Handy–Bessis bounds for a symmetric top in the potential −8 cos θ − cos²θ + 30 cos⁴θ, with M = 1 and K = 1

A symmetric top, whose axis is at an angle θ to a field, has H = J² + V with V = −8 cos θ − cos²θ + 30 cos⁴θ. Energies are in units of the rotational constant B, and leave out the constant (A − B)K². The angular momentum is M = 1 about the field and K = 1 about the axis, and J is not truncated. Bound the lowest level of this sector, E₀.

Bounds, including derived ones, are rounded outwards (lower ones down, upper ones up). Widths and widening factors come from the printed numbers.

Let z = cos θ, with a prime for d/dz. The lowest state has no node, so μₜ = ∫zᵗ Gψ dz, with G = (1 + z), are the moments of a positive measure. For a test function Gh, (H − E)Gh = GR with
  R = (z² − 1)h″ + (4z − 2)h′ + (30z⁴ − z² − 8z + 2 − E)h.
At E = E₀, ∫GRψ dz = 0. Taking h = zᵗ gives
  30μₜ₊₄ − μₜ₊₂ − 8μₜ₊₁ + [(t + 1)(t + 2) − E]μₜ − 2tμₜ₋₁ − t(t − 1)μₜ₋₂ = 0
With μ₀ = 1, in terms of E, μ₁, μ₂ and μ₃,
  μ₄ = (−2 + E + 8μ₁ + μ₂)/30
  μ₅ = (2 − 6μ₁ + Eμ₁ + 8μ₂ + μ₃)/30
  μ₆ = (58 + E + 128μ₁ − 359μ₂ + 30Eμ₂ + 240μ₃)/900
  μ₇ = (−14 + 8E + 238μ₁ + Eμ₁ + 196μ₂ − 599μ₃ + 30Eμ₃)/900

Their Hankel matrix must be positive, also when weighted by 1 − z². For instance,
  μ₂μ₄ − μ₃² = (−2μ₂ + Eμ₂ + 8μ₁μ₂ + μ₂² − 30μ₃²)/30 ≥ 0
Where that fails, some h has R > 0, which the integral above forbids at E₀. At E = 0.5,
  h = −z² + 1.6
  h′ = −2z
  h″ = −2
  R = −30z⁶ + 49z⁴ + 8z³ − 13.1z² − 8.8z + 4.4
R is positive for −1 < z < 1, with minimum 0.27 at z ≈ 0.465. As h > 0 too, the local energy E + R/h exceeds E, and E₀ > 0.5 (Barta).
At E = 2.67,
  h = z⁶ + 0.4z⁵ − 1.1z⁴ − 1.1z³ − 1.2z² + 0.63z + 1.665
  h′ = 6z⁵ + 2z⁴ − 4.4z³ − 3.3z² − 2.4z + 0.63
  h″ = 30z⁴ + 8z³ − 13.2z² − 6.6z − 2.4
  R = 30z¹⁰ + 12z⁹ − 34z⁸ − 41.4z⁷ + 15.23z⁶ + 32.532z⁵ − 4.113z⁴ − 9.293z³ + 1.899z² + 0.1779z + 0.02445
R is positive for −1 < z < 1, with minimum 0.0072 at z ≈ 0.437. Also h > 0, so E₀ > 2.67.
At E = 5,
  h = z² − 1
  h′ = 2z
  h″ = 2
  R = 30z⁶ − 31z⁴ − 8z³ + 8z² + 4z + 1
R is positive for −1 < z < 1, with minimum 0.35 at z ≈ 0.825. Here h < 0, so the local energy E + R/h is below E, and E₀ < 5.
At E = 2.9,
  h = −z⁶ − z⁵ + 1.5z⁴ + 1.65z³ + 2z² − z − 2.43
  h′ = −6z⁵ − 5z⁴ + 6z³ + 4.95z² + 4z − 1
  h″ = −30z⁴ − 20z³ + 18z² + 9.9z + 4
  R = −30z¹⁰ − 30z⁹ + 46z⁸ + 58.5z⁷ + 13.4z⁶ − 70.75z⁵ − 7.45z⁴ + 21.215z³ + 0.73z² − 1.56z + 0.187
R is positive for −1 < z < 1, with minimum 0.031 at z ≈ 0.162. Here h changes sign at z ≈ −0.915. Kept only where h < 0, so that hR < 0, the test function is a trial state of energy below E, so E₀ < 2.9.
The table has the best bounds found as more moments are used, each with an exactly checked h. Diagonalization guides the search for E. The interval's width is relative to the first excitation energy in this sector, E₁ − E₀ ≈ 8.23.

moments up to | matrix size | E₀ | width | seconds
z⁴ | 3 | [−0.7, 39.2] | 4.8 | 0.04
z⁶ | 4 | [1.1, 4.2] | 0.38 | 0.03
z⁸ | 5 | [1.9, 3.8] | 0.23 | 0.04
z¹⁰ | 6 | [2.69, 2.87] | 0.022 | 0.05
z¹² | 7 | [2.736, 2.784] | 0.0058 | 0.05
z¹⁴ | 8 | [2.7590, 2.7647] | 6.9×10⁻⁴ | 0.06
z¹⁶ | 9 | [2.76178, 2.76223] | 5.5×10⁻⁵ | 0.08
z²⁰ | 11 | [2.7619707, 2.7619727] | 2.4×10⁻⁷ | 0.1

With moments up to z¹⁰: leaving out the matrix weighted by 1 − z² widens the interval to [2.69, 3.23], by a factor of 3.0.

Perturbation theory about the free top multiplies its lowest state by 1 + h₁ + h₂ + …, with
  h₁ = (−39z − 309z² − 100z³ − 225z⁴)/210
  h₂ = (167516451z + 113944986z² + 46164750z³ + 125884200z⁴ + 60137700z⁵ + 127436750z⁶ + 29295000z⁷ + 37209375z⁸)/101871000
Its partial sums, of the terms as rounded, compare with the best bounds on E₀ as follows.

order | energy term | sum | (sum − nearer bound)/(E₁ − E₀)
0 and 1 | 186/35 ≈ 5.31 | 5.31 | 0.31
2 | ≈ −5.53 | −0.22 | −0.36
3 | ≈ 5.02 | 4.80 | 0.25
4 | ≈ −0.49 | 4.31 | 0.19
5 | ≈ −8.08 | −3.77 | −0.79
6 | ≈ 12.82 | 9.05 | 0.76

Let E* be the lowest level for M = 2. With test functions (1 − z)^(1/2) (1 + z)^(3/2) h,
  R = (z² − 1)h″ + (6z − 2)h′ + (30z⁴ − z² − 8z + 6 − E)h
  30μₜ₊₄ − μₜ₊₂ − 8μₜ₊₁ + [(t + 2)(t + 3) − E]μₜ − 2tμₜ₋₁ − t(t − 1)μₜ₋₂ = 0
  μ₄ = (−6 + E + 8μ₁ + μ₂)/30
  μ₅ = (2 − 12μ₁ + Eμ₁ + 8μ₂ + μ₃)/30
  μ₆ = (54 + E + 128μ₁ − 599μ₂ + 30Eμ₂ + 240μ₃)/900
At E = 5.77,
  h = z⁶ − 0.2z⁵ − 1.2z⁴ − 0.7z³ − 0.6z² + 0.753z + 1.46
  h′ = 6z⁵ − z⁴ − 4.8z³ − 2.1z² − 1.2z + 0.753
  h″ = 30z⁴ − 4z³ − 14.4z² − 4.2z − 1.2
  R = 30z¹⁰ − 6z⁹ − 37z⁸ − 28.8z⁷ + 51.03z⁶ + 10.844z⁵ − 21.476z⁴ + 0.686z³ + 2.578z² − 0.38881z + 0.0298
R is positive for −1 < z < 1, with minimum 0.0031 at z ≈ 0.553. Also h > 0, so E* > 5.77.
At E = 6.4,
  h = z⁴ + 10z³ + 12z² − 11z − 15
  h′ = 4z³ + 30z² + 24z − 11
  h″ = 12z² + 60z + 24
  R = 30z⁸ + 300z⁷ + 359z⁶ − 348z⁵ − 506.4z⁴ + 143z³ + 194.2z² − 49.6z + 4
R is positive for −1 < z < 1, with minimum 0.49 at z ≈ 0.754. Here h < 0, so the local energy E + R/h is below E, and E* < 6.4.
Moments up to z²⁰ put E* in [5.8043736, 5.8043753], and E* − E₀ in [3.0424009, 3.0424046].